Magnetization curves of an Ising model on the compressed body-centred tetragonal lattice, with J₁, J₂, J₃, J₄ and J₅

The infinite compressed body-centred tetragonal lattice consists of the integer points (x, y, z) with all three coordinates even or all odd, with metric R² = 2x² + 2y² + z². Each site has a spin σ = ±1, and H = Σ J σᵢσⱼ, counting each pair once, with couplings labelled by symmetry class.

class | R² | example | pairs per site
1 | 4 | (0,0,0) to (0,0,2) | 1
2 | 5 | (0,0,0) to (1,1,1) | 4
3 | 8 | (0,0,0) to (2,0,0) | 2
4 | 12 | (0,0,0) to (2,0,2) | 4
5 | 13 | (0,0,0) to (1,1,3) | 4

Bound the least energy per site E₀ at each magnetization M from 0 to 1, for (J₁, J₂, J₃, J₄, J₅) = (10, 7, 7, 5, 3), (10, −7, 6, 2, 1) and (10, 4, 7, 4, 5).

With spatial averages M = ⟨σ⟩ and C = ⟨σᵢσⱼ⟩, the energy per site is E = J₁C₁ + 4J₂C₂ + 2J₃C₃ + 4J₄C₄ + 4J₅C₅. An inequality that holds in every state of a small cluster can be averaged over all the cluster's symmetry images. That makes it a linear constraint on these moments in any configuration, periodic or not. Below, a, b, c, … are the values on a cluster's sites, in order, and brackets give the classes of their pairs. Coexisting domains of two structures attain the chord between their points (M, E). Kanamori's method proves a chord to be E₀ by writing E minus the chord as a sum of nonnegative terms.

For (10, 7, 7, 5, 3), E = 10C₁ + 28C₂ + 14C₃ + 20C₄ + 12C₅. A search of periodic cells suggests these structures, with moments (M, C₁, C₂, C₃, C₄, C₅):
I: σ = −1 only where x − y ≡ 0 mod 4 (2-site cell); (0, 1, 0, −1, −1, 0); E = −24
II: σ = −1 only at (0,0,0), (0,0,2), (1,1,3), with periods (0,0,4), (2,2,2), (2,−2,2) (8-site cell); (1/4, 1/2, 0, −1/2, −1/2, 0); E = −12
III: σ = −1 only where 5x + 5y + 2z ≡ 0, 4, 12 mod 20 (10-site cell); (2/5, 1/5, 1/5, −1/5, −1/5, 0); E = 4/5
IV: σ = −1 only at (0,0,0), with periods (0,0,2), (2,2,0), (2,−2,0) (4-site cell); (1/2, 1, 0, 0, 0, 0); E = 10
V: σ = −1 only where x + y − 2z ≡ 0 mod 5 (5-site cell); (3/5, 1/5, 2/5, 1/5, 1/5, 1/5); E = 112/5
VI: σ = −1 only where 2x + 2y + z ≡ 0 mod 8 (8-site cell); (3/4, 1/2, 1/2, 1/2, 1/2, 1/2); E = 42
VII: σ = +1 everywhere; (1, 1, 1, 1, 1, 1); E = 84

On the pair a (0,0,0), b (2,0,2) [in class 4], L₁ = ⟨(1−a)(1−b)⟩ = 1 − 2M + C₄ ≥ 0.
On (0,0,0), (2,0,0) [in class 3], L₂ = ⟨(1−a)(1−b)⟩ = 1 − 2M + C₃ ≥ 0.
On the tetrahedron a (0,0,0), b (2,0,0), c (1,−1,3), d (1,1,3) [ab, cd in class 3; ac, ad, bc, bd in 5], ⟨(a+b+c+d−1)²⟩ = 5 − 8M + 4C₃ + 8C₅ ≥ 1, as the sum is odd, so L₃ = 1 − 2M + C₃ + 2C₅ ≥ 0.
On the rectangle a (0,0,0), b (2,0,0), c (0,0,2), d (2,0,2) [ac, bd in 1; ab, cd in 3; ad, bc in 4], ⟨(a+b+c+d−1)²⟩ = 5 − 8M + 4C₁ + 4C₃ + 4C₄ ≥ 1, so L₄ = 1 − 2M + C₁ + C₃ + C₄ ≥ 0.
On a (1,−1,−1), b (0,0,0), c (2,0,0), d (1,1,1), e (0,0,2), f (2,0,2) [be, cf in 1; ab, ac, bd, cd, de, df in 2; bc, ef in 3; ad, bf, ce in 4; ae, af in 5], ⟨(a+b+c+d+e+f−1)²⟩ = 7 − 12M + 4C₁ + 12C₂ + 4C₃ + 6C₄ + 4C₅ ≥ 1, so L₅ = 3 − 6M + 2C₁ + 6C₂ + 2C₃ + 3C₄ + 2C₅ ≥ 0.
Chord I–II is exact, as E − (48M − 24) = (16/3)L₁ + (8/3)L₂ + (4/3)L₃ + (2/3)L₄ + (14/3)L₅ ≥ 0.
On a (1,−1,−1), b (1,1,−1), c (0,0,0), d (2,0,0), e (1,−1,1), f (1,1,1), g (0,0,2), k (2,0,2) [ae, bf, cg, dk in 1; ac, ad, bc, bd, ce, cf, de, df, eg, ek, fg, fk in 2; ab, cd, ef, gk in 3; af, be, ck, dg in 4; ag, ak, bg, bk in 5], ⟨(a+b+c+d+e+f+g+k−3)²⟩ = 17 − 48M + 8C₁ + 24C₂ + 8C₃ + 8C₄ + 8C₅ ≥ 1, so L₆ = 2 − 6M + C₁ + 3C₂ + C₃ + C₄ + C₅ ≥ 0.
Chord II–III is exact, as E − ((256/3)M − 100/3) = 10L₁ + (8/3)L₂ + (4/3)L₃ + (2/3)L₄ + (28/3)L₆ ≥ 0.
On a (0,0,−2), b (2,0,−2), c (0,0,0), d (2,0,0), e (1,−1,1), f (1,1,1) [ac, bd in 1; ce, cf, de, df in 2; ab, cd, ef in 3; ad, bc in 4; ae, af, be, bf in 5], ⟨(a+b+c+d+e+f−3)²⟩ = 15 − 36M + 4C₁ + 8C₂ + 6C₃ + 4C₄ + 8C₅ ≥ 1, so L₇ = 7 − 18M + 2C₁ + 4C₂ + 3C₃ + 2C₄ + 4C₅ ≥ 0.
Chord III–IV is exact, as E − (92M − 36) = 10L₁ + 3L₂ + 8L₆ + L₇ ≥ 0.
On the sites of L₆, ⟨(a+b+c+d+e+f+g+k−5)²⟩ = 33 − 80M + 8C₁ + 24C₂ + 8C₃ + 8C₄ + 8C₅ ≥ 1, so L₈ = 4 − 10M + C₁ + 3C₂ + C₃ + C₄ + C₅ ≥ 0.
Chord IV–V is exact, as E − (124M − 52) = 10L₁ + 3L₂ + L₇ + 8L₈ ≥ 0.
On (0,0,0), (1,1,3) [in class 5], L₉ = ⟨(1−a)(1−b)⟩ = 1 − 2M + C₅ ≥ 0.
On (0,0,0), (0,0,2) [in class 1], L₁₀ = ⟨(1−a)(1−b)⟩ = 1 − 2M + C₁ ≥ 0.
Chord V–VI is exact, as E − ((392/3)M − 56) = (32/3)L₁ + (14/3)L₂ + (28/3)L₈ + (8/3)L₉ + (2/3)L₁₀ ≥ 0.
On (0,0,0), (1,1,1) [in class 2], L₁₁ = ⟨(1−a)(1−b)⟩ = 1 − 2M + C₂ ≥ 0.
Chord VI–VII is exact, as E − (168M − 84) = 20L₁ + 14L₂ + 12L₉ + 10L₁₀ + 28L₁₁ ≥ 0.

So in a field, with energy E − hM, M = 0 for 0 < h < 48, M = 1/4 for 48 < h < 256/3, M = 2/5 for 256/3 < h < 92, M = 1/2 for 92 < h < 124, M = 3/5 for 124 < h < 392/3, M = 3/4 for 392/3 < h < 168 and M = 1 for h > 168. A linear program at fixed M also bounds E₀, starting from the range that the one-site moment leaves each term alone (Fréchet's inequalities). The table gives its bound at the M of I, II, III, IV, V and VI as larger clusters are admitted, and the worst gap there, relative to the 24 by which I beats a random arrangement with the same M, which has E = 0.

M | 0 | 1/4 | 2/5 | 1/2 | 3/5 | 3/4 | gap
each term alone (Fréchet) | −84 | −42 | −84/5 | 0 | 84/5 | 42 | 250%
plus L on ≤ 4 sites | −56 | −28 | −56/5 | 0 | 84/5 | 42 | 133%
plus L on ≤ 6 sites | −24 | −12 | −4 | 6 | 96/5 | 42 | 20%
plus L on ≤ 8 sites | −24 | −12 | 4/5 | 10 | 112/5 | 42 | 0

For (10, −7, 6, 2, 1), E = 10C₁ − 28C₂ + 12C₃ + 8C₄ + 4C₅. The candidates are:
VIII: σ = −1 only where x + y + z ≡ 0, 1 mod 4 (4-site cell); (0, −1, 0, −1, 1, 0); E = −14
IX: σ = −1 only where x + y − 2z ≡ 0, 2 mod 5 (5-site cell); (1/5, −3/5, 1/5, 1/5, −1/5, −2/5); E = −62/5
X: σ = −1 only where x − z ≡ 0 mod 3 (3-site cell); (1/3, −1/3, 1/3, 1/3, 0, −1/3); E = −10
XI: σ = −1 only where 3x + 3y + z ≡ 0, 1, 8 mod 12 (12-site cell); (1/2, 0, 1/3, 0, 1/3, 0); E = −20/3
V: M = 3/5, E = −22/5
VII: M = 1, E = 6

On (0,0,0), (1,1,1), (0,0,2) [ac in 1; ab, bc in 2], (a−b+c)² ≥ 1 gives L₁₂ = 1 + C₁ − 2C₂ ≥ 0.
On a (0,0,0), b (2,0,0), c (1,1,1), d (0,0,2), e (2,0,2) [ad, be in 1; ac, bc, cd, ce in 2; ab, de in 3; ae, bd in 4], ⟨(a+b−c+d+e)²⟩ = 5 + 4C₁ − 8C₂ + 4C₃ + 4C₄ ≥ 1, so L₁₃ = 1 + C₁ − 2C₂ + C₃ + C₄ ≥ 0.
On the octahedron a (0,0,0), b (2,0,0), c (1,−1,1), d (1,1,1), e (0,0,2), f (2,0,2) [ae, bf in 1; ac, ad, bc, bd, ce, cf, de, df in 2; ab, cd, ef in 3; af, be in 4], ⟨(a+b−c−d+e+f−1)²⟩ = 7 − 4M + 4C₁ − 16C₂ + 6C₃ + 4C₄ ≥ 1, so L₁₄ = 3 − 2M + 2C₁ − 8C₂ + 3C₃ + 2C₄ ≥ 0.
Chord VIII–IX is exact, as E − (8M − 14) = 2L₃ + 2L₁₂ + 4L₁₃ + 2L₁₄ ≥ 0.
On a (1,−1,−1), b (1,1,−1), c (0,0,0), d (2,0,0), e (1,−1,1), f (1,1,1), g (0,0,2), k (2,0,2), add these lines, whose means follow the arrows:
  −(c + d + e + f) − 4(a + b + g + k) → −20M
  ae + bf + cg + dk → 4C₁
  −(ce + cf + de + df) → −4C₂
  2(ab + gk) + cd + ef → 6C₃
  af + be + ck + dg → 4C₄
  2(ag + ak + bg + bk) → 8C₅
Over 2⁸ states the least sum is −10, so L₁₅ = 5 − 10M + 2C₁ − 2C₂ + 3C₃ + 2C₄ + 4C₅ ≥ 0.
Chord IX–X is exact, as E − (18M − 16) = L₁₀ + L₁₂ + 3L₁₄ + L₁₅ ≥ 0.
Chord X–XI is exact, as E − (20M − 50/3) = (4/3)L₉ + 2L₁₀ + (10/3)L₁₄ + (2/3)L₁₅ ≥ 0.
Chord XI–V is exact, as E − ((68/3)M − 18) = (1/3)L₇ + (8/3)L₉ + 2L₁₀ + (11/3)L₁₄ ≥ 0.
Chord V–VII is exact, as E − (26M − 20) = L₁ + (3/2)L₂ + 4L₉ + 3L₁₀ + (7/2)L₁₄ ≥ 0.
So M = 0 for 0 < h < 8, M = 1/5 for 8 < h < 18, M = 1/3 for 18 < h < 20, M = 1/2 for 20 < h < 68/3, M = 3/5 for 68/3 < h < 26 and M = 1 for h > 26. At M = 0 the linear program's bound, with Fréchet's inequalities always kept, drops from −14 to −16 without L₃, −16 without L₁₂, −262/17 without L₁₃ and −22 without L₁₄. No other single L matters there.

For (10, 4, 7, 4, 5), E = 10C₁ + 16C₂ + 14C₃ + 16C₄ + 20C₅. The candidates are:
I: M = 0, E = −20
XII: σ = −1 only where 5x + 5y + 2z ≡ 0, 2, 4, 12 mod 20 (10-site cell); (1/5, −1/5, 1/5, 1/5, −3/5, −2/5); E = −68/5
III: M = 2/5, E = −4/5
XIII: σ = −1 only where 3x + 3y + z ≡ 0, 2, 7 mod 12 (12-site cell); (1/2, 1/3, 1/3, 0, 0, 0); E = 26/3
V: M = 3/5, E = 92/5
VI: M = 3/4, E = 38
VII: M = 1, E = 76

On a (0,0,−2), b (1,−1,−1), c (1,1,−1), d (0,0,0), e (2,0,0), f (1,−1,1), g (1,1,1), k (0,0,2), l (2,0,2), add:
  −(d + e + f + g) − 2(b + c + k + l) → −12M
  bf + cg + dk + el − ad → 3C₁
  bd + be + cd + ce + ef + eg + fk + fl + gk + gl → 10C₂
  2(bc + kl) + fg → 5C₃
  ae + bg + cf + dl + ek → 5C₄
  2(bk + bl + ck + cl) + af + ag → 10C₅
Over 2⁹ states the least sum is −7, so L₁₆ = 7 − 12M + 3C₁ + 10C₂ + 5C₃ + 5C₄ + 10C₅ ≥ 0.
Chord I–XII is exact, as E − (32M − 20) = 2L₁ + 2L₄ + 2L₁₃ + 2L₁₆ ≥ 0.
On a (0,0,−2), b (2,0,−2), c (1,−1,−1), d (1,1,−1), e (0,0,0), f (2,0,0), g (1,−1,1), k (1,1,1), l (0,0,2), m (2,0,2), add:
  −6(a + b + e + f + l + m) − 7(c + d + g + k) → −64M
  2(ae + bf + cg + dk + el + fm) → 12C₁
  2(ce + cf + de + df + eg + ek + fg + fk) + ac + ad + bc + bd + gl + gm + kl + km → 24C₂
  4(ab + lm) + 3(cd + gk) + 2ef → 16C₃
  2(af + be + ck + dg + em + fl) → 12C₄
  3(ag + ak + bg + bk + cl + cm + dl + dm) → 24C₅
Over 2¹⁰ states the least sum is −24, so L₁₇ = 6 − 16M + 3C₁ + 6C₂ + 4C₃ + 3C₄ + 6C₅ ≥ 0.
Chord XII–III is exact, as E − (64M − 132/5) = 6L₁ + (8/15)L₃ + (4/15)L₁₄ + (2/15)L₁₅ + (46/15)L₁₇ ≥ 0.
On a (0,0,0), b (2,0,0), c (0,0,2), d (1,−1,3), e (1,1,3) [ac in 1; cd, ce in 2; ab, de in 3; bc in 4; ad, ae, bd, be in 5], ⟨(a+b+c+d+e−2)²⟩ = 9 − 20M + 2C₁ + 4C₂ + 4C₃ + 2C₄ + 8C₅ ≥ 1, so L₁₈ = 4 − 10M + C₁ + 2C₂ + 2C₃ + C₄ + 4C₅ ≥ 0.
On the sites of L₁₇, add:
  −3(a + b + c + d + e + f + g + k + l + m) → −30M
  ae + bf + cg + dk + el + fm → 6C₁
  ab + cd + ef + gk + lm → 5C₃
  af + be + ck + dg + em + fl → 6C₄
  ag + ak + bg + bk + cl + cm + dl + dm → 8C₅
Over 2¹⁰ states the least sum is −13, so L₁₉ = 13 − 30M + 6C₁ + 5C₃ + 6C₄ + 8C₅ ≥ 0.
Chord III–XIII is exact, as E − ((284/3)M − 116/3) = 6L₁ + (11/3)L₇ + (2/3)L₁₈ + (1/3)L₁₉ ≥ 0.
Chord XIII–V is exact, as E − ((292/3)M − 40) = 6L₁ + (1/3)L₂ + 4L₇ + (4/3)L₉ + (1/3)L₁₉ ≥ 0.
Chord V–VI is exact, as E − ((392/3)M − 60) = (32/3)L₁ + (26/3)L₂ + (16/3)L₈ + (44/3)L₉ + (14/3)L₁₀ ≥ 0.
Chord VI–VII is exact, as E − (152M − 76) = 16L₁ + 14L₂ + 20L₉ + 10L₁₀ + 16L₁₁ ≥ 0.
So M = 0 for 0 < h < 32, M = 1/5 for 32 < h < 64, M = 2/5 for 64 < h < 284/3, M = 1/2 for 284/3 < h < 292/3, M = 3/5 for 292/3 < h < 392/3, M = 3/4 for 392/3 < h < 152 and M = 1 for h > 152. At M = 0 the linear program's bound drops from −20 to −104/5 without L₁₃ and −124/5 without L₁₆. No other single L matters there.

The searches whose results were kept took 0.9 s, with candidate clusters and inequalities already listed.